Density-matrix conditions for a C₁₀H₁₀ hydrocarbon with one square in the Pariser–Parr–Pople model

The molecule is C₁₀H₁₀, with the SMILES C=CC=C1C=CC1=CC=C. Its 10 carbons, numbered in that order, have one π orbital each, and the 10 bonds are 1–2–…–10 and 4–7. The Hamiltonian is H = −Σ tᵢⱼhᵢⱼ + U Σ nᵢ↑nᵢ↓ + Σ Vᵢⱼ(nᵢ − 1)(nⱼ − 1), where hᵢⱼ = Σσ (c†ᵢσ cⱼσ + h.c.) hops along a bond. The hopping tᵢⱼ is 2.2 eV on 2–3, 4–5, 4–7, 6–7 and 8–9, and 2.6 eV on the other bonds, with U = 11.13 eV. The geometry is idealized as flat, with bonds of 1.4 Å, regular rings, radial bonds from the rings and 120° angles in the chains; 1–2–3–4, 2–3–4–7, 4–7–8–9 and 7–8–9–10 are trans. The last sum has each pair of atoms once. At r Å apart, Vᵢⱼ is the Mataga–Nishimoto form U/(1 + Ur/14.4) rounded to 0.01 eV, which at the shortest distances gives 5.35 eV at 1.40 Å, 4.40 eV at 1.98 Å and 3.87 eV at 2.425 Å.

We bound E₀, the lowest energy of this finite lattice model with 10 π electrons and any spin, by minimizing ⟨H⟩ under conditions that every two-electron density matrix obeys. The dual solutions are verified in interval arithmetic.

Bounds are rounded outwards (lower ones down, upper ones up). Gaps, gains and their percentages come from the printed numbers.

The Hückel levels are ±5.460, ±3.762, ±3.231, ±1.404 and ±1.275 eV, so 10 free electrons close a shell below a gap of 2.550 eV. The best determinant found, which breaks spin symmetry with |n↑ − n↓| up to 0.61, gives E₀ ≤ −15.927 eV and a Lanczos vector of spin 0 over 63,504 determinants gives E₀ ≤ −18.457 eV, a correlation energy of 2.530 eV.

Averaged over spin rotations and the symmetry (1↔10, 2↔9, 3↔8, 4↔7, 5↔6), the one- and two-electron density matrices have 1355 distinct entries, which fix ⟨H⟩ and are tied by ⟨Σnᵢ⟩ = 10 and ⟨c†c(Σnᵢ − 10)⟩ = 0. Condition D asks for ⟨A†A⟩ ≥ 0 for every combination A of products cc, which gives blocks of 55 singlet and 45 triplet pairs. Alone, it lets all 45 electron pairs take the ground state of two electrons with the one-body terms divided by 9, after the products of charges are expanded. That energy is at least −5.2783 eV for a singlet and −5.2781 eV for a triplet, so E₀ ≥ 154.51 + 45×(−5.2783) = −83.0135 eV. This puts 5.29 electrons in one orbital.

Q does the same for c†c†, and G for c†c less a constant, with 100 charge and 100 spin operators. T1 and T2 ask for ⟨A†A + AA†⟩ ≥ 0 with A made of ccc or of c†cc, in which three-electron terms cancel. Here their terms lie on at most two atoms or on one of the 12 connected triples. Symmetry splits the blocks further.

conditions | largest block | seconds | E₀ ≥ | gap/correlation energy
DQ | 30 | 2.4 | −40.841 | 885%
DG | 50 | 7.7 | −18.840 | 15%
DQG | 50 | 9.5 | −18.747 | 11%
DQG + T1 | 57 | 12 | −18.634 | 7.0%
DQG + T2 terms within a bond | 50 | 10 | −18.747 | 11%
DQG + T2 terms on any two atoms | 140 | 14 | −18.601 | 5.7%
DQG + T1 + T2 | 176 | 24 | −18.535 | 3.1%

The optima found violate the missing conditions by these lowest eigenvalues, for A with a unit vector of coefficients over distinct products of spin orbitals.

optimum | Q (singlet, triplet) | G (charge, spin) | T1 (spin ½, 3/2) | T2 (spin ½, 3/2)
D | −3.7, −3.7 | −19, −21 | −3.5, −1.4 | −12, −11
DQ | imposed | −4.0, −2.7 | −0.50, −0.50 | −4.0, −1.3
DG | −0.042, −0.0080 | imposed | −0.024, −0.0040 | −0.036, −0.013
DQG | imposed | imposed | −0.0066, −0.0027 | −0.018, −0.011
DQG + T1 | imposed | imposed | imposed | −0.012, −0.0082

A most violated T2 operator at the DQG optimum has 2%, 93% and 5% of its weight on one, two and three atoms. Of the 0.212 eV that T1 and T2 gain together, T1 alone brings 53% and T2 within bonds 0%. Taking one block out of DQG lowers its unrounded bound (in eV) by 16.515 for G's charge block, 0.485 for G's spin block, 0.082 for D's singlets, 0.082 for Q's singlets, 0.002 for D's triplets and 0.002 for Q's triplets. Some of the uncertified optimal moments compare with the symmetry-averaged trial state's as follows.

moment | DQ | DQG | all five | trial state
⟨n₁↑n₁↓⟩ | 0.000 | 0.123 | 0.126 | 0.127
⟨n₂↑n₂↓⟩ | 0.000 | 0.144 | 0.148 | 0.148
⟨n₃↑n₃↓⟩ | 0.000 | 0.137 | 0.145 | 0.146
⟨n₄↑n₄↓⟩ | 0.000 | 0.145 | 0.153 | 0.156
⟨n₅↑n₅↓⟩ | 0.000 | 0.133 | 0.140 | 0.143
⟨h₁₂⟩ | 0.000 | 1.604 | 1.627 | 1.641
⟨h₂₃⟩ | 0.000 | 0.724 | 0.686 | 0.664
⟨h₃₄⟩ | 0.000 | 1.457 | 1.497 | 1.517
⟨h₄₅⟩ | 0.000 | 0.634 | 0.600 | 0.591
⟨h₄₇⟩ | 0.000 | 0.558 | 0.542 | 0.509
⟨S₁·S₂⟩ | 0.000 | −0.484 | −0.487 | −0.493
⟨S₂·S₃⟩ | 0.000 | −0.131 | −0.106 | −0.095
⟨S₃·S₄⟩ | 0.000 | −0.407 | −0.414 | −0.420
⟨S₄·S₅⟩ | 0.000 | −0.105 | −0.086 | −0.081
natural occupation 4 | 1.000 | 1.787 | 1.795 | 1.810
natural occupation 5 | 1.000 | 1.766 | 1.785 | 1.797
natural occupation 6 | 1.000 | 0.234 | 0.215 | 0.203
natural occupation 7 | 1.000 | 0.213 | 0.205 | 0.191

As the electron number N varies, the first three rungs give these lower bounds.

N | best determinant | trial spin | E₀ ≤ | DQ | DG | DQG | last gap/correlation energy
8 | −16.794 | 0 | −18.273 | −29.946 | −19.346 | −19.065 | 54%
9 | −17.879 | 1/2 | −19.958 | −37.376 | −21.300 | −20.979 | 49%
10 | −15.927 | 0 | −18.457 | −40.841 | −18.840 | −18.747 | 11%
11 | −6.749 | 1/2 | −8.828 | −26.246 | −10.659 | −9.849 | 49%
12 | 5.466 | 0 | 3.987 | −7.686 | 1.915 | 3.195 | 54%